Thermal correlation of the spin-½ XXZ model on the quartz net with two types of bond at T = 16

The infinite quartz net has sites A, B and C in each cell (x,y,z). With a bare letter meaning cell 0, the bonds of type 1 are the translates of A–B, A–B(−1,0,0), A–C(−1,0,−1) and A–C(0,−1,−1); those of type 2 are the translates of B–C and B–C(0,−1,0). Each site has Pauli matrices X, Y, Z, and H is the sum of XᵢXⱼ + YᵢYⱼ + 2 ZᵢZⱼ over bonds of type 1 and 2 XᵢXⱼ + 2 YᵢYⱼ + 4 ZᵢZⱼ over bonds of type 2. Bound ⟨Z₁Z₂⟩, where spin 1 is on B and spin 2 is on C, in any equilibrium state at temperature T = 16 that has all of H's symmetries.

Bounds are rounded outwards (lower ones down, upper ones up), unless marked "about". Gaps come from the printed numbers.

In equilibrium no local operator a can lower the free energy, which gives the energy–entropy balance ⟨a†[H,a]⟩/T ≥ ⟨a†a⟩ ln(⟨a†a⟩/⟨aa†⟩). The right side is convex, and so at least its tangent (1 + t)⟨a†a⟩ − c⟨aa†⟩ whenever c ≥ eᵗ.

Number the nearby sites 3 = A, 4 = A(1,0,0), 5 = C(0,−1,0), 6 = A(1,0,1), 7 = A(0,1,1), 8 = B(0,1,0). Then [H, X₁] = −2iZ₁Y₃ + 4iY₁Z₃ − 2iZ₁Y₄ + 4iY₁Z₄ − 4iZ₁Y₂ + 8iY₁Z₂ − 4iZ₁Y₅ + 8iY₁Z₅ and [H, Z₁] = −2iY₁X₃ + 2iX₁Y₃ − 2iY₁X₄ + 2iX₁Y₄ − 4iY₁X₂ + 4iX₁Y₂ − 4iY₁X₅ + 4iX₁Y₅, and so on. Symmetry, with complex conjugation, reduces the averages needed below to m₁ = ⟨Z₁Z₂⟩, m₂ = ⟨X₁X₂⟩, m₃ = ⟨X₁X₃⟩, m₄ = ⟨Z₁Z₃⟩, m₅ = ⟨X₂X₄⟩, m₆ = ⟨X₂X₃⟩, m₇ = ⟨X₂X₅⟩, m₈ = ⟨Z₂Z₄⟩, m₉ = ⟨Z₂Z₃⟩ and m₁₀ = ⟨Z₂Z₅⟩. Each inequality is scaled to whole numbers.

For a lower bound:
a = X₂ + X₁ + iY₁Z₂ + iZ₁Y₂ has ⟨a†a⟩ = 4 − 4m₁ + 8m₂, ⟨aa†⟩ = 4 + 4m₁ and ⟨a†[H,a]⟩ = 16 − 48m₁ − 32m₃ − 32m₄ − 16m₅ − 16m₆ − 32m₇ + 16m₈ + 16m₉ + 32m₁₀, and with t = 3/2, c = 9/2 gives 9 + 25m₁ − 20m₂ − 2m₃ − 2m₄ − m₅ − m₆ − 2m₇ + m₈ + m₉ + 2m₁₀ ≥ 0.
a = X₂ − X₁ − iY₁Z₂ + iZ₁Y₂ has ⟨a†a⟩ = 4 − 4m₁ − 8m₂, ⟨aa†⟩ = 4 + 4m₁ and ⟨a†[H,a]⟩ = 48 − 80m₁ − 128m₂ − 32m₃ − 32m₄ + 16m₅ + 16m₆ + 32m₇ + 16m₈ + 16m₉ + 32m₁₀, and with t = 2, c = 15/2 gives 21 + 37m₁ + 16m₂ − 2m₃ − 2m₄ + m₅ + m₆ + 2m₇ + m₈ + m₉ + 2m₁₀ ≥ 0.
Added with weights 4, 5, these make 141 + 285m₁ − 18m₃ − 18m₄ + m₅ + m₆ + 2m₇ + 9m₈ + 9m₉ + 18m₁₀ ≥ 0. As no m exceeds 1 in size, m₁ ≥ −217/285, about −0.761.

For an upper bound:
a = X₂ − X₁ + iY₁Z₂ − iZ₁Y₂ has ⟨a†a⟩ = 4 + 4m₁, ⟨aa†⟩ = 4 − 4m₁ − 8m₂ and ⟨a†[H,a]⟩ = −48 − 80m₁ − 32m₂ − 32m₃ − 32m₄ − 16m₈ − 16m₉ − 32m₁₀, and with t = 1/4, c = 9/7 gives −20 − 106m₁ − 86m₂ − 14m₃ − 14m₄ − 7m₈ − 7m₉ − 14m₁₀ ≥ 0.
a = X₂ + X₁ − iY₁Z₂ − iZ₁Y₂ has ⟨a†a⟩ = 4 + 4m₁, ⟨aa†⟩ = 4 − 4m₁ + 8m₂ and ⟨a†[H,a]⟩ = −16 − 48m₁ − 32m₂ − 32m₃ − 32m₄ − 16m₈ − 16m₉ − 32m₁₀, and with t = 1, c = 11/4 gives 2 − 22m₁ + 20m₂ − 2m₃ − 2m₄ − m₈ − m₉ − 2m₁₀ ≥ 0.
The positive operator (1 + Z₂Z₅)(1 − Z₁Z₅) gives 1 − 2m₁ + m₁₀ ≥ 0.
The positive operator (1 + Z₂Z₃)(1 + Z₁Z₃) gives 1 + m₁ + m₄ + m₉ ≥ 0.
The positive operator (1 + Z₂Z₄)(1 + Z₁Z₄) gives 1 + m₁ + m₄ + m₈ ≥ 0.
Added with weights 3, 13, 66, 33, 33, these make 98 − 670m₁ + 2m₂ − 68m₃ − 2m₄ − m₈ − m₉ − 2m₁₀ ≥ 0. As no m exceeds 1 in size, m₁ ≤ 87/335, about 0.260.

Imposing this for every a on k connected sites, at 12 equally spaced t up to ±1.1, with stationarity and positive density matrices on k + 1 sites, is a semidefinite program. Gaps are relative to the size of a 14-site cluster's uncertified −0.25.
k | shapes of k sites | unknown averages | m₁ ≥ | m₁ ≤ | gap | time
1 | 2 | 4 | −1.000 | 0.804 | 722% | 0.1 s
2 | 2 | 18 | −0.616 | 0.003 | 248% | 0.2 s
3 | 7 | 238 | −0.469 | −0.109 | 144% | 8 s

At k = 3, the range is [−1.000, 1.000] without the balance inequalities, [−0.962, −0.054] with only the negative t, [−0.470, −0.100] with only the positive t, and [−0.509, −0.107] with four t up to ±0.9. Leaving out stationarity gives [−0.471, −0.109]. At other temperatures, with the t spaced to suit, it is [−0.073, −0.055] at T = 64, [−0.174, −0.091] at T = 32, [−0.924, −0.039] at T = 8 and [−0.966, 0.070] at T = 4.